A particle on a graph of seven sites and nine bonds with three leads

A particle hops with amplitude −1 along the bonds 1–2, 2–3, 2–4, 2–5, 3–5, 3–6, 4–5, 4–6, 6–7, and along semi-infinite chains: two at site 4 and one at site 6. The graph's sites have energies ε, and the chains' sites 0. Is the bottom of the spectrum, E₀, a bound state below the band edge −2?
  (a) ε = (2, 1, 0, 2, 1, 2, 2)
  (b) ε = (0, 0, 0, 0, 0, 1, 1)
  (c) ε = (0, 0, 0, 0, 0, 0, 0)
  (d) ε = (1, 2, 0, 0, 0, 1, 1)

Bounds are rounded outwards (lower ones down, upper ones up). Percentages come from the rounded numbers as printed.

(a) No hopping is positive, so for any positive ψ, H minus the ratios Hψ/ψ is a sum of squares. The least ratio is therefore a lower bound, even if ψ is not normalizable. Let ψ change by a factor x with each step out along a chain, where the ratio is then −x − 1/x. With x = 5/8 and ψ = (6, 25, 29, 22, 24, 16, 4), Hψ on the graph is
  12 − 25 = −13, 25 − 6 − 29 − 22 − 24 = −56, −25 − 24 − 16 = −65, 44 − 25 − 24 − 16 − 55/2 = −97/2, 24 − 25 − 29 − 22 = −52, 32 − 29 − 22 − 4 − 10 = −33, 8 − 16 = −8
The least ratio is −65/29 there and −89/40 outside, so E₀ ≥ −65/29 ≥ −2.2414.

For an upper bound, take x = 2/3 and ψ = (2, 8, 9, 7, 7, 5, 1). A chain at site i has the amplitudes ψᵢx, ψᵢx², …, which add ψᵢ²x²/(1 − x²) to the squared norm and −2ψᵢ²x/(1 − x²) to the energy. Over the chains Σψᵢ² = 123, so ⟨H⟩ = [−2(16 + 72 + 56 + 56 + 63 + 45 + 49 + 35 + 5) + 8 + 64 + 98 + 49 + 50 + 2 − 123·(12/5)]/[273 + 123·(4/5)] = −4091/1857 ≤ −2.2030. As that is below −2, the particle binds.

Hence −2.2414 ≤ E₀ ≤ −2.2030, a gap of 19% of the trial state's binding energy (2.203 − 2 = 0.203). Numerically (uncertified) E₀ ≈ −2.2070, so the lower bound has 90% of the slack.

(b) With x = 3/8 and ψ = (8, 24, 19, 25, 22, 13, 4), Hψ is
  −24, −8 − 19 − 25 − 22 = −74, −24 − 22 − 13 = −59, −24 − 22 − 13 − 75/4 = −311/4, −24 − 19 − 25 = −68, 13 − 19 − 25 − 4 − 39/8 = −319/8, 4 − 13 = −9
The least ratio is −311/100 there and −73/24 outside, so E₀ ≥ −3.11.

For an upper bound, take x = 1/3 and ψ = (3, 9, 7, 9, 8, 5, 1). Over the chains Σψᵢ² = 187, so ⟨H⟩ = [−2(27 + 63 + 81 + 72 + 56 + 35 + 72 + 45 + 5) + 25 + 1 − 187·(3/4)]/[310 + 187·(1/8)] = −8210/2667 ≤ −3.0783. As that is below −2, the particle binds.

Hence −3.11 ≤ E₀ ≤ −3.0783, a gap of 2.9% of the trial state's binding energy (3.0783 − 2 = 1.0783). Numerically E₀ ≈ −3.0836, so the lower bound has 83% of the slack.

(c) With x = 4/11 and ψ = (8, 25, 21, 27, 23, 19, 6), Hψ is
  −25, −8 − 21 − 27 − 23 = −79, −25 − 23 − 19 = −67, −25 − 23 − 19 − 216/11 = −953/11, −25 − 21 − 27 = −73, −21 − 27 − 6 − 76/11 = −670/11, −19
The least ratio is −953/297 there and −137/44 outside, so E₀ ≥ −953/297 ≥ −3.2088.

For an upper bound, take x = 1/3 and ψ = (2, 7, 6, 8, 7, 6, 2). Over the chains Σψᵢ² = 164, so ⟨H⟩ = [−2(14 + 42 + 56 + 49 + 42 + 36 + 56 + 48 + 12) − 164·(3/4)]/[242 + 164·(1/8)] = −238/75 ≤ −3.1733. As that is below −2, the particle binds.

Hence −3.2088 ≤ E₀ ≤ −3.1733, a gap of 3.0% of the trial state's binding energy (3.1733 − 2 = 1.1733). Numerically E₀ ≈ −3.1792, so the lower bound has 83% of the slack.

(d) With x = 3/7 and ψ = (4, 15, 19, 27, 22, 15, 4), Hψ is
  4 − 15 = −11, 30 − 4 − 19 − 27 − 22 = −42, −15 − 22 − 15 = −52, −15 − 22 − 15 − 162/7 = −526/7, −15 − 19 − 27 = −61, 15 − 19 − 27 − 4 − 45/7 = −290/7, 4 − 15 = −11
The least ratio is −14/5 there and −58/21 outside, so E₀ ≥ −14/5 = −2.8.

For an upper bound, take x = 3/7 and ψ = (1, 4, 5, 7, 6, 4, 1). Over the chains Σψᵢ² = 114, so ⟨H⟩ = [−2(4 + 20 + 28 + 24 + 30 + 20 + 42 + 28 + 4) + 1 + 32 + 16 + 1 − 114·(21/20)]/[144 + 114·(9/40)] = −9394/3393 ≤ −2.7686. As that is below −2, the particle binds.

Hence −2.8 ≤ E₀ ≤ −2.7686, a gap of 4.1% of the trial state's binding energy (2.7686 − 2 = 0.7686). Numerically E₀ ≈ −2.7701, so the lower bound has 95% of the slack.